Bazley's matrices for the lowest ¹Dᵉ state of Si¹²⁺

In the continuum, with a fixed nucleus, in units of 1/14 bohr and 196 hartree,
H = p₁²/2 + p₂²/2 − 1/r₁ − 1/r₂ + 1/(14r₁₂).
Bound E, the bottom of the spectrum with L = 2, S = 0 and even parity.

Final and intermediate bounds are rounded outwards (lower ones down, upper ones up), with their coefficients rounded in the safe direction. Gaps come from the printed bounds.

1. No repulsion. The lowest ¹Dᵉ levels Eₖ are −5/9 (1s3d), −17/32 (1s4d), −13/25 (1s5d) and −37/72 (1s6d), with the continuum at −1/2, so E ≥ −0.555556. The radial functions, before normalizing, are
1s: e^(−r); 3d: r²e^(−r/3); 4d: (12r² − r³)e^(−r/4); 5d: (525r² − 70r³ + 2r⁴)e^(−r/5).

2. The matrix B of r₁₂. With x < y the two radii, r₁₂'s Legendre series contains (x²/(3y) + y)P₀ and (x⁴/(7y³) − x²/(3y))P₂. Call their direct and exchange radial integrals Dₖ and Xₖ. For example, the 1s cloud, spherically averaged, lies at a mean distance r + 1/r − (1/r + 1/2)e^(−2r) from a point at radius r.
B₁₁ = D₀ + X₂/5 ≈ 10.61003, with D₀ ≈ 10.61105, X₂ ≈ −0.00510
B₁₂ = D₀ + X₂/5 ≈ −3.356704, with D₀ ≈ −3.355987, X₂ ≈ −0.003587
B₂₂ = D₀ + X₂/5 ≈ 21.06196, with D₀ ≈ 21.06247, X₂ ≈ −0.00253
B₁₃ = D₀ + X₂/5 ≈ −1.312300, with D₀ ≈ −1.311774, X₂ ≈ −0.002631
B₂₃ = D₀ + X₂/5 ≈ −6.156902, with D₀ ≈ −6.156531, X₂ ≈ −0.001856
B₃₃ = D₀ + X₂/5 ≈ 34.53971, with D₀ ≈ 34.53998, X₂ ≈ −0.00136

3. Projecting the repulsion. On any span of these states, 1/(14r₁₂) ≥ B⁻¹/14 by Cauchy–Schwarz, while states outside it keep at least the next bare level. With 1s3d alone, B₁₁ ≤ 10.611 gives E ≥ min(−5/9 + 1/(14·10.611), −17/32) ≥ −0.548824.
For more states, let M = 14B + diag(1/(Eₖ − e)). By Sylvester's law of inertia, the projected operator has as many levels below e as there are Eₖ < e, less the number of M's negative pivots. Each M below comes from the rounded B, and its pivots have the same signs with the exact B.
With 1s4d added, at e = −0.548528, above one bare level, M ≈ [6.24343, −46.993856; −46.993856, 352.74451] has pivots 6.24, −0.97. So E ≥ −0.548528.
With 1s5d added, at e = −0.548439, above one bare level, M ≈ [8.02300, −46.993856, −18.372200; −46.993856, 353.04418, −86.196628; −18.372200, −86.196628, 518.71892] has pivots 8.02, 77.8, −6.26. So E ≥ −0.548439.
Likewise, at e = −0.527420, above two bare levels, M ≈ [112.99820, −46.993856, −18.372200; −46.993856, 33.77083, −86.196628; −18.372200, −86.196628, 618.32683] has pivots 113, 14.2, −3.59, so the second ¹Dᵉ level is at least −0.527420.

4. A trial state. Couple the orbitals e^(−13r) (s) and r²e^(−4r) (d), which have ⟨p²⟩ = 169 and 16, and ⟨1/r⟩ = 13 and 4/3.
The first has the potential 1/r − (1/r + 13)e^(−26r), which over the second's radial density (131072r⁶/45)e^(−8r) gives F⁰ ≈ 4/3 − 0.000226 − 0.000519 ≈ 1.332588. Slater's other integral is G² ≈ 0.010927, and 1/r₁₂ gives F⁰ + G²/5 ≈ 1.33477.
Multiplying the exponents by t gives ⟨H⟩ ≤ 92.5t² − 14.23799t, whose minimum at t ≈ 0.07696 proves E ≤ −0.547892.

Result: −0.548439 ≤ E ≤ −0.547892. Relative to the trial energy's rise above step 1, 0.007664, the gaps are 12.2% (one state), 8.3% (two states) and 7.1% (three states). Removing the outer particle within this sector takes between 9.38 and 9.50 hartrees.

Second case. Bazley's matrices for the lowest ¹Dᵉ state of Ar¹⁶⁺. With a fixed nucleus, in units of 1/18 bohr and 324 hartree,
H = p₁²/2 + p₂²/2 − 1/r₁ − 1/r₂ + 1/(18r₁₂).

1. No repulsion. As in the last case.

2. The matrix B of r₁₂. As in the last case.

3. Projecting the repulsion. On any span of these states, 1/(18r₁₂) ≥ B⁻¹/18 by Cauchy–Schwarz, while states outside it keep at least the next bare level. With 1s3d alone, B₁₁ ≤ 10.611 gives E ≥ min(−5/9 + 1/(18·10.611), −17/32) ≥ −0.550320.
For more states, let M = 18B + diag(1/(Eₖ − e)).
With 1s4d added, at e = −0.550078, above one bare level, M ≈ [8.41735, −60.420672; −60.420672, 432.22767] has pivots 8.42, −1.48. So E ≥ −0.550078.
With 1s5d added, at e = −0.550004, above one bare level, M ≈ [10.85085, −60.420672, −23.621400; −60.420672, 432.43724, −110.824236; −23.621400, −110.824236, 655.04367] has pivots 10.9, 96.0, −8.23. So E ≥ −0.550004.
Likewise, at e = −0.528274, above two bare levels, M ≈ [154.32574, −60.420672, −23.621400; −60.420672, 43.09377, −110.824236; −23.621400, −110.824236, 742.57531] has pivots 154, 19.4, −2.74, so the second ¹Dᵉ level is at least −0.528274.

4. A trial state. Couple the orbitals e^(−16r) (s) and r²e^(−5r) (d), which have ⟨p²⟩ = 256 and 25, and ⟨1/r⟩ = 16 and 5/3.
The first has the potential 1/r − (1/r + 16)e^(−32r), which over the second's radial density (125000r⁶/9)e^(−10r) gives F⁰ ≈ 5/3 − 0.000304 − 0.000694 ≈ 1.66567. Slater's other integral is G² ≈ 0.01450, and 1/r₁₂ gives F⁰ + G²/5 ≈ 1.66857.
Multiplying the exponents by t gives ⟨H⟩ ≤ 140.5t² − 17.57396t, whose minimum at t ≈ 0.06254 proves E ≤ −0.549544.

Result: −0.550004 ≤ E ≤ −0.549544. Relative to the trial energy's rise above step 1, 0.006012, the gaps are 12.9% (one state), 8.9% (two states) and 7.7% (three states). Removing the outer particle within this sector takes between 16.05 and 16.21 hartrees.

Third case. Bazley's matrices for the lowest ¹Dᵉ state of Fe²⁴⁺. With a fixed nucleus, in units of 1/26 bohr and 676 hartree,
H = p₁²/2 + p₂²/2 − 1/r₁ − 1/r₂ + 1/(26r₁₂).

1. No repulsion. As in the last case.

2. The matrix B of r₁₂. As in the last case.

3. Projecting the repulsion. On any span of these states, 1/(26r₁₂) ≥ B⁻¹/26 by Cauchy–Schwarz, while states outside it keep at least the next bare level. With 1s3d alone, B₁₁ ≤ 10.611 gives E ≥ min(−5/9 + 1/(26·10.611), −17/32) ≥ −0.551931.
For more states, let M = 26B + diag(1/(Eₖ − e)).
With 1s4d added, at e = −0.551755, above one bare level, M ≈ [12.74135, −87.274304; −87.274304, 596.37955] has pivots 12.7, −1.42. So E ≥ −0.551755.
With 1s5d added, at e = −0.551701, above one bare level, M ≈ [16.42750, −87.274304, −34.119800; −87.274304, 596.50832, −160.079452; −34.119800, −160.079452, 929.57721] has pivots 16.4, 133, −18.4. So E ≥ −0.551701.
Likewise, at e = −0.529193, above two bare levels, M ≈ [237.92819, −87.274304, −34.119800; −87.274304, 61.46609, −160.079452; −34.119800, −160.079452, 1006.81088] has pivots 238, 29.5, −9.49, so the second ¹Dᵉ level is at least −0.529193.

4. A trial state. Couple the orbitals e^(−19r) (s) and r²e^(−6r) (d), which have ⟨p²⟩ = 361 and 36, and ⟨1/r⟩ = 19 and 2.
The first has the potential 1/r − (1/r + 19)e^(−38r), which over the second's radial density 49766.4r⁶e^(−12r) gives F⁰ ≈ 2 − 0.00038 − 0.00087 = 1.99875. Slater's other integral is G² ≈ 0.01812, and 1/r₁₂ gives F⁰ + G²/5 ≈ 2.00237.
Multiplying the exponents by t gives ⟨H⟩ ≤ 198.5t² − 20.92298t, whose minimum at t ≈ 0.05270 proves E ≤ −0.551348.

Result: −0.551701 ≤ E ≤ −0.551348. Relative to the trial energy's rise above step 1, 0.004208, the gaps are 13.9% (one state), 9.7% (two states) and 8.4% (three states). Removing the outer particle within this sector takes between 34.71 and 34.95 hartrees.